A wire network of eight cells at flux 1/8 per square

1 1 2 ·
1 3 4 5
3 3 6 5
7 8 8 8

Equal digits mark the unit squares of one cell, and thin wires follow the cells' outlines. With f = 1/8 flux quanta per square, bound the lowest eigenvalue λ of (−i d/ds − a)², where a is the vector potential along a wire and junctions are Kirchhoff. In a superconductor, λ sets the Little–Parks shift of Tc.

Bounds are rounded outwards (lower ones down, upper ones up). Percentages come from the printed bounds.

From the picture's lower left corner, the junctions are at A(2, 4), B(2, 3), C(3, 3), D(0, 2), E(2, 2), F(3, 2), G(0, 1), H(1, 1), I(2, 1), J(3, 1), K(4, 1), L(1, 0). A ring of length P whose flux is δ from an integer costs at least (2πδ/P)². Share out each wire's kinetic energy among rings:

cells enclosed | wires | P | flux | level | share | share×level ≥
1 | AB AD BD | 8 | 3/8 | 9π²/1024 | 1/5 | 0.0173
5 | CF CK FJ JK | 6 | 1/4 | π²/144 | 1/5 | 0.0137
7 | GH GL HL | 4 | 1/8 | π²/256 | 1/10 | 0.0038
1, 2 | AC AD BC BD | 10 | 1/2 | π²/100 | 3/10 | 0.0296
3, 4 | BC BD CF DG EF EI GH HI | 10 | 1/2 | π²/100 | 1/5 | 0.0197
3, 7 | BD BE DG EI GL HI HL | 10 | 1/2 | π²/100 | 1/5 | 0.0197
6, 8 | EF EI FJ HI HL JK KL | 10 | 1/2 | π²/100 | 1/5 | 0.0197
7, 8 | GH GL HI IJ JK KL | 10 | 1/2 | π²/100 | 3/10 | 0.0296
2, 4, 5 | AB AC BE CK EF FJ JK | 10 | 1/2 | π²/100 | 1/10 | 0.0098
2, 4, 6 | AB AC BE CF EI FJ IJ | 8 | 3/8 | 9π²/1024 | 1/5 | 0.0173
4, 5, 6 | BC BE CK EI IJ JK | 8 | 1/2 | π²/64 | 1/10 | 0.0154
1, 3, 5, 6, 8 | AB AD BE CF CK DG EF GH HL KL | 18 | 3/2 | π²/324 | 2/5 | 0.0121
1, 2, 3, 4, 5, 6, 7 | AC AD CK DG GL HI HL IJ JK | 16 | 3/2 | π²/256 | 1/10 | 0.0038
2, 3, 4, 5, 6, 7, 8 | AB AC BD CK DG GL KL | 16 | 3/2 | π²/256 | 1/10 | 0.0038

No wire's shares may exceed 1 in all, and each wire collects share×level from every ring through it. The phase θ is for later.

wire | cells beside it | ℓ | θ = 2πf∫x dy | share used | cost per probability
AB | 1, 2 | 1 | −π/2 | 1 | 0.0173 + 0.0098 + 0.0173 + 0.0121 + 0.0038 = 0.0603
AC | 2 | 2 | −3π/4 | 4/5 | 0.0296 + 0.0098 + 0.0173 + 0.0038 + 0.0038 = 0.0643
AD | 1 | 4 | 0 | 1 | 0.0173 + 0.0296 + 0.0121 + 0.0038 = 0.0628
BC | 2, 4 | 1 | 0 | 3/5 | 0.0296 + 0.0197 + 0.0154 = 0.0647
BD | 1, 3 | 3 | −π/4 | 1 | 0.0173 + 0.0296 + 0.0197 + 0.0197 + 0.0038 = 0.0901
BE | 3, 4 | 1 | −π/2 | 1 | 0.0197 + 0.0098 + 0.0173 + 0.0154 + 0.0121 = 0.0743
CF | 4, 5 | 1 | −3π/4 | 1 | 0.0137 + 0.0197 + 0.0173 + 0.0121 = 0.0628
CK | 5 | 3 | −2π | 1 | 0.0137 + 0.0098 + 0.0154 + 0.0121 + 0.0038 + 0.0038 = 0.0586
DG | 3 | 1 | 0 | 1 | 0.0197 + 0.0197 + 0.0121 + 0.0038 + 0.0038 = 0.0591
EF | 4, 6 | 1 | 0 | 9/10 | 0.0197 + 0.0197 + 0.0098 + 0.0121 = 0.0613
EI | 3, 6 | 1 | −π/2 | 9/10 | 0.0197 + 0.0197 + 0.0197 + 0.0173 + 0.0154 = 0.0918
FJ | 5, 6 | 1 | −3π/4 | 7/10 | 0.0137 + 0.0197 + 0.0098 + 0.0173 = 0.0605
GH | 3, 7 | 1 | 0 | 1 | 0.0038 + 0.0197 + 0.0296 + 0.0121 = 0.0652
GL | 7 | 2 | 0 | 4/5 | 0.0038 + 0.0197 + 0.0296 + 0.0038 + 0.0038 = 0.0607
HI | 3, 8 | 1 | 0 | 1 | 0.0197 + 0.0197 + 0.0197 + 0.0296 + 0.0038 = 0.0925
HL | 7, 8 | 1 | −π/4 | 1 | 0.0038 + 0.0197 + 0.0197 + 0.0121 + 0.0038 = 0.0591
IJ | 6, 8 | 1 | 0 | 7/10 | 0.0296 + 0.0173 + 0.0154 + 0.0038 = 0.0661
JK | 5, 8 | 1 | 0 | 1 | 0.0137 + 0.0197 + 0.0296 + 0.0098 + 0.0154 + 0.0038 = 0.0920
KL | 8 | 4 | −π | 1 | 0.0197 + 0.0296 + 0.0121 + 0.0038 = 0.0652

The cheapest wire bounds the whole, so λ ≥ 0.0586, set by CK. From above, London's trial state has constant modulus. If its phase winds (0, 0, 1, 0, 0, 0, 0, 0) times around the cells, its loop currents 2πj obey Kirchhoff's equations, with lengths as resistances and winding − flux as the source:

8j₁ − j₂ − 3j₃ = −3/8
−j₁ + 4j₂ − j₄ = −1/8
−3j₁ + 8j₃ − j₄ − j₆ − j₇ − j₈ = 1 − 3/8
−j₂ − j₃ + 4j₄ − j₅ − j₆ = −1/8
−j₄ + 6j₅ − j₆ − j₈ = −1/4
−j₃ − j₄ − j₅ + 4j₆ − j₈ = −1/8
−j₃ + 4j₇ − j₈ = −1/8
−j₃ − j₅ − j₆ − j₇ + 8j₈ = −3/8

Thus j ≈ (−0.04443, −0.06250, 0.02734, −0.08055, −0.08022, −0.08184, −0.04164, −0.06892), and Σj×(right side) ≈ 0.11297. Times 4π², over the total length 31, this gives λ ≤ 0.1439. The windings (1, 0, 0, 0, 0, 0, 0, 1) give the next-lowest value, 0.1597.

Solving on each wire gives an exact count. The levels below k² number Σ⌊kℓ/π⌋ plus the negative pivots of the Hermitian matrix with diagonal Σ cot kℓ and off-diagonals −Σexp(iθ)/sin kℓ.

Here every kℓ is below π, so only the pivots count.

k | pivots, A to L | count
0.35 | 4.10, 6.72, 4.53, 3.10, 6.29, 4.25, 3.87, 6.02, 4.97, 3.53, 0.979, 0.00097 | 0
0.3501 | 4.10, 6.71, 4.52, 3.10, 6.29, 4.25, 3.87, 6.02, 4.97, 3.53, 0.977, −0.0019 | 1

The count gives 0.122500 ≤ λ ≤ 0.122571. The rings reach 48% of that upper bound, and London's exceeds it by 17%.

The three methods at this and other fields:

flux f | rings' bound, best shares | λ | London's bound | windings
1/20 | 0.0271 | 0.0478 to 0.0479 | 0.0506 | (0, 0, 0, 0, 0, 0, 0, 0)
1/10 | 0.0488 | 0.0993 to 0.0994 | 0.113 | (0, 0, 1, 0, 0, 0, 0, 0)
1/8 | 0.0618 | 0.122500 to 0.122571 | 0.144 | (0, 0, 1, 0, 0, 0, 0, 0)
1/5 | 0.0574 | 0.130 to 0.131 | 0.186 | (1, 0, 1, 0, 0, 0, 0, 1)
3/10 | 0.0500 | 0.115 to 0.116 | 0.177 | (1, 0, 1, 0, 1, 0, 0, 1)
2/5 | 0.0474 | 0.174 to 0.175 | 0.295 | (1, 0, 1, 1, 1, 0, 0, 1)
1/2 | 0.0963 | 0.188 to 0.189 | 0.338 | (2, 0, 1, 1, 1, 0, 1, 2)